The 2pπ level of CaH²⁰⁺ at R = 0.3 bohr

An electron in ℝ³ has H = −½Δ − 20/r_A − 1/r_B in atomic units, with A and B fixed 0.3 apart. In ξ = (r_A+r_B)/0.3 and η = (r_B−r_A)/0.3, 2pπ has axial angular momentum m = 1, no node in ξ and no node in η. We enclose the 2pπ eigenvalue E.

Bounds are rounded outwards (lower ones down, upper ones up). Gaps and percentages come from the printed numbers, unless stated otherwise.

At R = 0 the level is the 2p state of charge 21, at −441/8. At large R, 2pπ becomes A's n = 2 parabolic state with n₁ = 0, n₂ = 0, at −50.

With E = −(200/9)p², 2r_Ar_B(H−E) splits into
X = −∂(ξ²−1)∂ + 1/(ξ²−1) + p²(ξ²−1) − 6.3ξ on ξ > 1 and Y = −∂(1−η²)∂ + 1/(1−η²) + p²(1−η²) − 5.7η on |η| < 1.
Let α be X's lowest eigenvalue, and β Y's lowest. Both grow with p, and they cancel at the p of 2pπ. So any p and λ with α ≥ λ ≥ −β prove E ≥ −(200/9)p², and the reverse inequalities prove the reverse.

For a lower bound take p = 1.55 and λ = −2.18, and put ν = 6.3/2p = 63/31 and x = 3.1(ξ−1). Expand in Laguerre functions, f = √x e^(−x/2) Σ cₖLₖ⁽¹⁾(x), whose squared norms go as the binomials C(k+1,1). X is the diagonal 6.2(k+1) − ν(ν−1) − 6.3, plus D†D with D = x d/dx + x/2 − 32/31, minus 1.55/(x+6.2). D†D is a sum of squares that link neighbouring k. The last term is −1/4 plus more squares, since f²x/(x+6.2) is the minimum of (f−d)² + xd²/6.2 over a second series d with coefficients dₖ. Dropping the squares that reach k ≥ 2 can only lower X + 2.18. It leaves a diagonal tail ≥ 12.1 and this form, exact in the proof and rounded here:
−0.2678c₀² + 11.86c₁² + (0.5323c₀ + 2c₁)² + 0.25(c₀ − d₀)² + 0.5(c₁ − d₁)² + 0.08065(d₀ − d₁)².
Gaussian elimination, here and below on the exact form, gives the pivots 0.331 (d₀), 0.0765 (c₀), 0.512 (d₁), 1.31 (c₁). Each negative one counts an eigenvalue under λ, and with no negative pivot, α ≥ −2.18.

On series Σ (2l+1)uₗPₗ⁽¹⁾(η) of associated Legendre functions, Y − 2.18 has the form Σ C(l+1,2)[(2l+1)(l²+l−7.88)uₗ² + 5.7(l+2)(uₗ−uₗ₊₁)² + 2.4025(l+2)(l+3)(uₗ−uₗ₊₂)²/(2l+3)]. Dropping the squares that reach l ≥ 5 leaves a tail ≥ 22.12 and this symmetric 4×4 band matrix:
l | diagonal | to l+1 | to l+2 | pivot
1 | 5.226 | −17.1 | −5.766 | 5.23
2 | 77.89 | −68.4 | −20.59 | 21.9
3 | 418.2 | −171 | – | 64.7
4 | 1282 | – | – | 275
With no negative pivot, β ≥ 2.18 and E ≥ −(200/9)(1.55)² ≥ −53.39.

For an upper bound keep every square, but set the coefficients with k ≥ 2 or l ≥ 5 to zero, which can only raise α and β. At p = 1.54, λ = −2.23 and ν = 45/22, X + 2.23 gives
−0.2984c₀² + 11.72c₁² + (0.5455c₀ + 2c₁)² + 2(−0.4545c₁)² + 0.25(c₀ − d₀)² + 0.5(c₁ − d₁)² + 0.08117(d₀ − d₁)² + 0.2435d₁²,
which is about −0.85 at (d₀, c₀, d₁, c₁) = (9, 12, 0, −1), so α < −2.23. Y − 2.23 gives Σ C(l+1,2)[(2l+1)(l²+l−7.93)uₗ² + 5.7(l+2)(uₗ−uₗ₊₁)² + 2.3716(l+2)(l+3)(uₗ−uₗ₊₂)²/(2l+3)], which is about −24 at (u₁, u₂, u₃, u₄) = (100, 27, 6, 1). So β < 2.23 and E < −52.70.

Keeping N Laguerre and L Legendre terms, and tuning p, gives these bounds on E. The spreads are the distances between the two bounds on α, and on β, at the true p.
N | L | α spread | β spread | lower | upper | gap/(−E) | time
0 | 0 | – | – | −153 | none | – | 7 ms
2 | 2 | 0.002 | 3 | −93.0 | −50.5 | 80% | 9 ms
2 | 4 | 0.002 | 0.05 | −53.24 | −52.81 | 0.81% | 8 ms
2 | 6 | 0.002 | 6×10⁻⁵ | −52.850 | −52.832 | 0.034% | 8 ms
3 | 6 | 7×10⁻⁵ | 6×10⁻⁵ | −52.8374 | −52.8363 | 0.0021% | 8 ms
4 | 8 | 4×10⁻⁶ | 2×10⁻⁸ | −52.836515 | −52.836481 | 6.4×10⁻⁵% | 9 ms
5 | 8 | 4×10⁻⁷ | 2×10⁻⁸ | −52.8364933 | −52.8364901 | 6.1×10⁻⁶% | 9 ms
The first row, with no squares, solves 4p + 3.15/p − 9.9225/p² = 10.25. With long cuts but one whole group of squares omitted, the bound is −88.8 without 5.7(1−η) (68% too low), −71.3 without p²(1−η²) (35% too low), −54.5 without D†D (3.1% too low) and −53.31 without the differences of the dₖ (0.90% too low).

Uncertified, the eigenfunctions of X and Y for 2pπ have ⟨ξ⟩ = 1.736, ⟨ξ²⟩ = 3.274, ⟨η⟩ = 0.480 and ⟨η²⟩ = 0.343. So ⟨1/r_A⟩ = (20/3)(1.736 + 0.480)/(3.274 − 0.343) = 5.04, ⟨1/r_B⟩ = (20/3)(1.736 − 0.480)/(3.274 − 0.343) = 2.86. Their unrounded values give ⟨−½Δ⟩ = 50.9 and, by the virial theorem, dE/dR = 6.6.

Changing the number of η nodes from 0, cuts that reach a gap of 0.01% before rounding give:
level | ξ, η nodes | p | N | L | E
2pπ | 0, 0 | 1.5 | 3 | 6 | [−52.838, −52.836]
3dπ | 0, 1 | 1.1 | 3 | 6 | [−24.523, −24.521]
4fπ | 0, 2 | 0.79 | 4 | 6 | [−13.838, −13.836]
5gπ | 0, 3 | 0.63 | 5 | 7 | [−8.8358, −8.8356]
6hπ | 0, 4 | 0.53 | 5 | 8 | [−6.1303, −6.1297]